Is there a complete gap above band 4 of a body-centred tetragonal lattice with space group I4₁/a?

An atom in the infinite continuum has H = −∇² + V with

V = 2 (cos x cos z + sin y sin z) − 2 [sin(2x + y) sin z − cos(x − 2y) cos z].

The coordinates are the phases bᵢ·r of the conventional cell's reciprocal basis, so ∇² = ∂x² + ∂y² + 0.75∂z², with energies in units of ħ²b₁²/2m. Reciprocal vectors G = (h, j, l) have integer entries with h + j + l even, and |G|² = h² + j² + 0.75l². Bound Δ = min E₅(k) − max E₄(k), over the whole Brillouin zone of the primitive cell.

Bounds are rounded outwards (lower ones down, upper ones up), and squared distances are rounded up. Percentages and bounds on Δ come from the printed numbers, unless marked “before rounding” or “by slope”.

Term by term V ≥ −(2×2 + 2×2) = −8, and subdividing the cell proves V ≥ v = −4.06.

Symmetry and time reversal leave 1/8 of the zone, a polyhedron with corners Γ = (0, 0, 0), (1/2, 1/2, 0), (1/2, −1/2, 0), (1/2, 1/2, 1/2), (1/2, −1/2, 1/2), (0, 0, 1), (7/8, 1/8, 0), (7/8, −1/8, 0), (1/8, 1/8, 1) and (1/8, −1/8, 1), where |k|² ≤ 25/32. Plane waves up to a cutoff give upper bounds. On the rest H(k) ≥ d(G) = (|G| − |k|max)² − 4.06. If every d exceeds 1.1, subtracting Σ V|G⟩⟨G|V/(d − 1.1) over them (Schur) gives a lower matrix, whose levels below 1.1 are lower bounds at every k. Where a coarse search puts the edges, the two matrices give:

G² up to | waves | least d | E₄ at Γ | E₅ at (1/2, 0, 1/2)
5 | 27 | (√5.75 − 0.884)² − 4.06 ≈ −1.8 | ≤ 0.665, no lower bound | ≤ 1.050, no lower bound
8 | 63 | (√9.75 − 0.884)² − 4.06 ≈ 1.0 | ≤ 0.458, no lower bound | ≤ 0.760, no lower bound
14 | 145 | (√15.75 − 0.884)² − 4.06 ≈ 5.5 | [0.361, 0.387] | [0.633, 0.666]
23.75 | 305 | (√25.75 − 0.884)² − 4.06 ≈ 13.5 | [0.37708, 0.37792] | [0.65164, 0.65253]
32 | 471 | (√34 − 0.884)² − 4.06 ≈ 20.4 | [0.377479, 0.377518] | [0.651978, 0.652061]

With 471 waves, the symmetry points and corners show that Δ ≤ 0.653 − 0.377 = 0.276:

k | levels for V = 0 | lower bands, roughly | E₄ | E₅
Γ | 0, 7/4 (×8) | −1.11, −0.12, −0.12 | [0.377, 0.378] | [0.655, 0.657]
(1/2, 0, 1/2) | 7/16 (×2), 23/16 (×4) | −0.92, −0.53, −0.22 | [0.148, 0.149] | [0.651, 0.653]
(1/2, 1/2, 0) | 1/2 (×2), 5/4 (×4) | −0.77, −0.77, −0.03 | [−0.026, −0.025] | [0.735, 0.736]
(1/2, 1/2, 1/2) | 11/16 (×4), 35/16 (×4) | −0.76, −0.76, −0.07 | [−0.075, −0.074] | [1.041, 1.042]
(0, 0, 1) | 3/4 (×2), 1 (×4) | −0.65, −0.65, −0.31 | [−0.308, −0.307] | [0.920, 0.921]
(7/8, 1/8, 0) | 25/32 (×4), 41/32 (×2) | −0.68, −0.67, −0.27 | [−0.264, −0.263] | [0.927, 0.928]

In between, use that H(k) − |k|² is affine in k. Cut the domain into seven cells and freeze the four lowest states of each centre. Their top Ritz value is at least E₄ and convex in k, so the corners prove E₄ ≤ 0.807:

corners (worst 6 cells) | top Ritz value there
Γ, (1/2, 1/2, 1/2), (7/8, 1/8, 0), (7/8, −1/8, 0) | 0.807, 0.601, −0.103, −0.027
Γ, (0, 0, 1), (1/8, 1/8, 1), (1/8, −1/8, 1) | 0.764, −0.273, −0.204, −0.208
Γ, (1/2, 1/2, 1/2), (1/2, −1/2, 1/2), (1/8, −1/8, 1) | 0.629, 0.755, 0.583, 0.029
Γ, (1/2, 1/2, 0), (1/2, 1/2, 1/2), (7/8, 1/8, 0) | 0.701, 0.092, 0.294, 0.174
Γ, (1/2, 1/2, 1/2), (1/8, 1/8, 1), (1/8, −1/8, 1) | 0.701, 0.657, −0.159, −0.079
Γ, (1/2, −1/2, 0), (1/2, −1/2, 1/2), (7/8, −1/8, 0) | 0.701, 0.096, 0.304, 0.176

For E₅, cut the domain afresh, and in each cell add to the lower matrix a large multiple of the projector on the centre's four lowest states. That has rank four, so the least eigenvalue μ is still at most E₅. For any point c, μ − |k − c|² is concave in k, so its least value at the corners bounds the whole cell. With rounded entries this gives E₅ ≥ 0.173:

corners (worst 6 cells) | μ there | c | squared distance to c | least difference
Γ, (1/2, 1/2, 1/2), (1/2, −1/2, 1/2), (1/8, −1/8, 1) | 0.509, 0.342, 0.559, 0.756 | (0.43, 0.11, 0.43) | 0.336, 0.161, 0.381, 0.392 | 0.173
Γ, (1/2, 1/2, 1/2), (1/2, −1/2, 1/2), (7/8, −1/8, 0) | 0.462, 0.525, 0.413, 0.811 | (0.39, −0.06, 0.39) | 0.270, 0.335, 0.215, 0.354 | 0.190
Γ, (1/2, 1/2, 1/2), (1/8, 1/8, 1), (1/8, −1/8, 1) | 0.511, 0.393, 0.875, 0.779 | (0.28, 0.27, 0.34) | 0.238, 0.121, 0.372, 0.507 | 0.272
Γ, (1/2, 1/2, 1/2), (7/8, 1/8, 0), (7/8, −1/8, 0) | 0.434, 0.461, 0.823, 0.798 | (0.27, 0.22, 0.23) | 0.161, 0.186, 0.415, 0.525 | 0.273
Γ, (1/2, 1/2, 0), (1/2, 1/2, 1/2), (7/8, 1/8, 0) | 0.427, 0.661, 0.760, 0.655 | (0.31, 0.04, 0) | 0.098, 0.248, 0.436, 0.327 | 0.324
Γ, (1/2, −1/2, 0), (1/2, −1/2, 1/2), (7/8, −1/8, 0) | 0.418, 0.630, 0.683, 0.741 | (0.25, −0.11, 0.09) | 0.081, 0.221, 0.341, 0.397 | 0.337

Conversely, E₄ ≥ 0.377479 at Γ and E₅ ≤ 0.652061 at (1/2, 0, 1/2), so Δ ≤ 0.274582. The slack is the distance to that, as a share of its size. Now bisect the worst cell repeatedly, each half keeping its parent's bound if that is better. Here the corner values and distances aren't rounded. For comparison, the last column uses only that √(E + 4.06) has slope at most 1 in k, with at least as many cells.

cells | max E₄ ≤ | min E₅ ≥ | Δ ≥ | slack | time | Δ ≥, by slope
7 + 7 | 0.807 | 0.179 | −0.628 | 329% | 1.0 s | −4.441
40 + 40 | 0.552 | 0.479 | −0.073 | 127% | 8.5 s | −2.691
200 + 200 | 0.378 | 0.621 | 0.243 | 12% | 45 s | −1.247
200 + 800 | 0.3779 | 0.6513 | 0.2734 | 0.43% | 160 s | −0.505

So 0.2734 ≤ Δ ≤ 0.274582, and the gap is complete. Before rounding, the cutoff's uncertainty in the two levels behind the upper bound makes up 11% of this interval. Discarding the cells whose bounds rule them out puts the maximum within 0.056 of Γ, up to symmetry.

The same proof at other depths gives:

V scaled by | max E₄ | min E₅ | Δ
0.25 | [1.616, 1.621] | [1.079, 1.080] | [−0.542, −0.536]
0.5 | [1.330, 1.333] | [1.117, 1.119] | [−0.216, −0.211]
0.75 | [0.895, 0.897] | [0.937, 0.964] | [0.040, 0.069]
1 | [0.377479, 0.3779] | [0.6513, 0.652061] | [0.2734, 0.274582]

The gap opens between 0.5 and 0.75 times this depth.